Width of the third band of the optical superlattice 4 cos 4x − 10 cos 6x

An atom on the infinite line has H = −d²/dx² + V with V = 4 cos 4x − 10 cos 6x, of period π, in recoil units. Bound the width of band 3, counting the lowest as 1.

Bounds are rounded outwards (lower ones down, upper ones up). Percentages, and bounds on the width for this V, come from the printed numbers.

V is even, so by Floquet theory gap n lies between the levels aₙ and bₙ that grow out of cos nx and sin nx. Band 3 runs from max(a₂, b₂) to min(a₃, b₃), and bounding all four as below shows that these are a₂ and a₃. Subdividing the period proves V ≥ v = −12.3, against −14 from the amplitudes alone.

a₂ is the second level among 1, cos 2x, cos 4x, …, where
V × 1 = 4 cos 4x − 10 cos 6x
V cos 2x = 2 cos 2x − 5 cos 4x + 2 cos 6x − 5 cos 8x
V cos 4x = 2 − 5 cos 2x + 2 cos 8x − 5 cos 10x
V cos 6x = −5 + 2 cos 2x + 2 cos 10x − 5 cos 12x
V cos 8x = −5 cos 2x + 2 cos 4x + 2 cos 12x − 5 cos 14x
Twice the mean of f(H − E)g, for f and g up to cos 8x, is the matrix

  [−2E, 0, 4, −10, 0]
  [0, 6 − E, −5, 2, −5]
  [4, −5, 16 − E, 0, 2]
  [−10, 2, 0, 36 − E, 0]
  [0, −5, 2, 0, 64 − E]

At E = 3.921 its pivots in Gaussian elimination (exact in sign) are −7.84, 2.08, 2.09, 42.9 and −0.207. As two are negative, min–max gives a₂ < 3.921. On the omitted waves H − E ≥ q² + v − E, where q ≥ 10 is the wave number. So the Schur complement is at least the matrix minus Σ uuᵀ/(q² + v − E), with u each wave's column of couplings. For the lower bound take E = 3.889:

omitted | u | denominator
cos 10x | (0, 0, −5, 2, 0) | 100 − 12.3 − 3.889 = 83.811
cos 12x | (0, 0, 0, −5, 2) | 144 − 12.3 − 3.889 = 127.811
cos 14x | (0, 0, 0, 0, −5) | 196 − 12.3 − 3.889 = 179.811

The entries that change are
(3, 3): 12.111 − 25/83.811 ≈ 11.81271
(3, 4): 0 + 10/83.811 ≈ 0.11932
(4, 4): 32.111 − 4/83.811 − 25/127.811 ≈ 31.86767
(4, 5): 0 + 10/127.811 ≈ 0.07824
(5, 5): 60.111 − 4/127.811 − 25/179.811 ≈ 59.94067

The pivots become −7.78, 2.11, 2.03, 42.8 and 0.0309. As only one is negative, a₂ ≥ 3.889.

a₃ is the second level among cos x, cos 3x, cos 5x, …, where
V cos x = 2 cos 3x − 3 cos 5x − 5 cos 7x
V cos 3x = 2 cos x − 5 cos 3x + 2 cos 7x − 5 cos 9x
V cos 5x = −3 cos x + 2 cos 9x − 5 cos 11x
V cos 7x = −5 cos x + 2 cos 3x + 2 cos 11x − 5 cos 13x
V cos 9x = −5 cos 3x + 2 cos 5x + 2 cos 13x − 5 cos 15x
Up to cos 9x the matrix is

  [1 − E, 2, −3, −5, 0]
  [2, 4 − E, 0, 2, −5]
  [−3, 0, 25 − E, 0, 2]
  [−5, 2, 0, 49 − E, 0]
  [0, −5, 2, 0, 81 − E]

At E = 4.661 its pivots are −3.66, 0.432, 16.6, 49.8 and −0.0124. As two are negative, a₃ < 4.661. For the lower bound take E = 4.659:

omitted | u | denominator
cos 11x | (0, 0, −5, 2, 0) | 121 − 12.3 − 4.659 = 104.041
cos 13x | (0, 0, 0, −5, 2) | 169 − 12.3 − 4.659 = 152.041
cos 15x | (0, 0, 0, 0, −5) | 225 − 12.3 − 4.659 = 208.041

The entries that change are
(3, 3): 20.341 − 25/104.041 ≈ 20.1007
(3, 4): 0 + 10/104.041 ≈ 0.0961
(4, 4): 44.341 − 4/104.041 − 25/152.041 ≈ 44.1381
(4, 5): 0 + 10/152.041 ≈ 0.0658
(5, 5): 76.341 − 4/152.041 − 25/208.041 ≈ 76.1945

The pivots become −3.66, 0.434, 16.4, 49.6 and 0.241. As only one is negative, a₃ ≥ 4.659.

So 0.738 ≤ a₃ − a₂ ≤ 0.772. With other numbers of waves in each sector:

waves | a₂ | a₃ | uncertainty/width | time
2 | [1.2, 6.1] | [4.48, 5.01] | 708% | 3 ms
3 | [3.82, 4.18] | [4.61, 4.92] | 87% | 2 ms
4 | [3.82, 4.18] | [4.61, 4.92] | 87% | 2 ms
5 | [3.889, 3.921] | [4.6597, 4.6610] | 4.3% | 2 ms
6 | [3.89312, 3.89384] | [4.65988, 4.66031] | 0.15% | 2 ms
7 | [3.89314, 3.89366] | [4.65989, 4.66028] | 0.12% | 2 ms
8 | [3.893176, 3.893207] | [4.65991158, 4.65991235] | 0.0041% | 2 ms
9 | [3.89317753, 3.89317792] | [4.65991161, 4.65991178] | 7.3×10⁻⁵% | 2 ms

The width therefore lies in [0.76673369, 0.76673425], about 15% of the free value 9 − 4. Against a₃ ≈ 4.6599116 (from a more precise calculation), the upper bound from five waves, 4.6609594, is 0.0010478 too high and the lower one, 4.6597971, is 0.0001145 too low. Using the smallest denominator throughout would leave it 0.0005279 too low. Aronszajn's projection of V − v on the same waves leaves it 0.0000896 too low.

A band's Wannier function is centred on x = 0 if its two edges have the same parity, and on π/2 otherwise (Kohn, Zak). Certified with up to 24 waves, and rounded outwards:

band | bottom | top | centre
1 | a₀ ≥ −2.00 | b₁ ≤ −1.58 | π/2
2 | a₁ ≥ −0.94 | b₂ ≤ −0.17 | π/2
3 | a₂ ≥ 3.89 | a₃ ≤ 4.66 | 0
4 | b₃ ≥ 13.69 | b₄ ≤ 17.30 | 0
5 | a₄ ≥ 17.76 | a₅ ≤ 25.03 | 0

Changing one amplitude:

amplitude of cos 6x | width of band 3
10 | [0.766, 0.767]
0 | [3.49, 3.50]
−5 | [1.71, 1.72]
−10 | [0.766, 0.767]
−20 | [0.127, 0.128]
−30 | [0.0205, 0.0206]